Gap at charge neutrality in the continuum model of graphene twisted by 2°, with a sublattice mass

Write wave vectors in the basis of two unit moiré reciprocal vectors, the second 60° anticlockwise of the first, so that G has integer entries and K = (1/3, 1/3). In one valley and in meV, layer 1 has 600 σ·p + 15 σz with p = k + G + K, and layer 2 has 600 σ·p + 15 σz with p = k + G − K. Tunnelling from 2 to 1 is T = Σ (100 σ·n) exp(iq·r), over q = (−1/3, −1/3), (2/3, −1/3), (−1/3, 2/3), where n is q's direction turned anticlockwise by 90°. Number the bands in order as …, −1, 1, …, continuing from the bare cones. Bound Δ = min E₁(k) − max E₋₁(k).

Bounds, including those on ‖W‖ and |k| below, are rounded outwards (lower ones down, upper ones up). Percentages and bounds on Δ come from the printed numbers.

T has two off-diagonal entries, each 100 times a sum of three phases. So W, which is all of H but the kinetic term, has ‖W‖ ≤ 3×100 + 15 = 315.

H has no lowest level, so a truncated matrix A gives no bound by itself. In the window |E| < 190, and for |k| ≤ 0.578, an omitted wave keeps a margin d = 600(|G ± K| − 0.578) − 315 − 190. If every d is positive, the omitted block of H − E has an inverse between ±1/d, even while W is being switched on. So by the Schur complement, with N states kept, bands −1 and 1 lie between levels N/2 and N/2 + 1 of A − R and the same levels of A + R, where R = Σ W|p⟩⟨p|W/d over the omitted states. A bound counts only if it falls inside the window. Where a coarse search puts the edges:

states | least d | E₋₁ at K, in A | certified | E₁ at K, in A | certified
24 | 600(√(7/3) − 0.578) − 505 ≈ 65 | −15.00 | [−64, 11] | 15.00 | [−11, 64]
48 | 600(√(13/3) − 0.578) − 505 ≈ 397 | −15.00 | [−15.10, −14.90] | 15.00 | [14.90, 15.10]
108 | 600(√(25/3) − 0.578) − 505 ≈ 880 | −15.000 | [−15.001, −14.999] | 15.000 | [14.999, 15.001]

Threefold rotations leave 1/3 of the zone, a polygon with corners Γ = (0, 0), M′ = (1/2, −1/2), M = (0, 1/2), K′ = (2/3, −1/3) and K = (1/3, 1/3).

k | bare cones | E₋₁ | E₁
Γ | −346, 346 | [−158.9, −158.8] | [158.8, 158.9]
M′ | −173, 173 | [−75.5, −75.4] | [75.4, 75.5]
K | 0, 0 | [−15.1, −14.9] | [14.9, 15.1]
K′ | 0, 0 | [−15.1, −14.9] | [14.9, 15.1]

A is affine in k. On a triangle, the top Ritz value of A + R in the centre's states up to band −1 is convex, and so greatest at a corner. Six triangles give E₋₁ ≤ 11.8:

corners | top Ritz value there
Γ, M, K | −104.6, −49.1, 11.8
Γ, (1/3, −1/6), (1/6, 1/6) | −146.9, −86.7, −86.7
Γ, M′, K′ | −104.6, −49.1, 11.8
(1/6, 1/6), (1/3, −1/6), K | −90.1, −67.4, 11.8
(1/3, −1/6), (1/2, 0), K | −59.2, −69.1, 9.6
(1/3, −1/6), K′, (1/2, 0) | −76.2, 2.6, −61.3

For E₁, add to A − R a large multiple of the projector on the centre's states up to band −1. By its rank, the least eigenvalue is still at most the level that bounds E₁. That is concave, and so least at a corner. Six triangles give E₁ ≥ −11.9:

corners | least eigenvalue there
Γ, M, K | 103.9, 48.9, −11.9
Γ, (1/3, −1/6), (1/6, 1/6) | 146.7, 86.6, 86.6
Γ, M′, K′ | 103.9, 48.9, −11.9
(1/6, 1/6), (1/3, −1/6), K | 90.0, 67.1, −11.9
(1/3, −1/6), (1/2, 0), K | 58.9, 69.0, −9.8
(1/3, −1/6), K′, (1/2, 0) | 76.0, −2.7, 61.1

Conversely, E₋₁ ≥ −15.001 at K′ and E₁ ≤ 15.001 at K, so Δ ≤ 30.002. The slack is the distance to that, as a share of its size. Now bisect the worst cell repeatedly, each half keeping its parent's bound if that is better.

triangles | max E₋₁ ≤ | min E₁ ≥ | Δ ≥ | slack | time
6 + 6 | 11.8 | −11.9 | −23.7 | 179% | 0.2 s
24 + 24 | −0.9 | 0.8 | 1.7 | 94% | 1.2 s
100 + 100 | −14.966 | 14.966 | 29.932 | 0.23% | 5.0 s

So 29.932 ≤ Δ ≤ 30.002 meV. The cells that could still hold the edges are too spread out to locate them.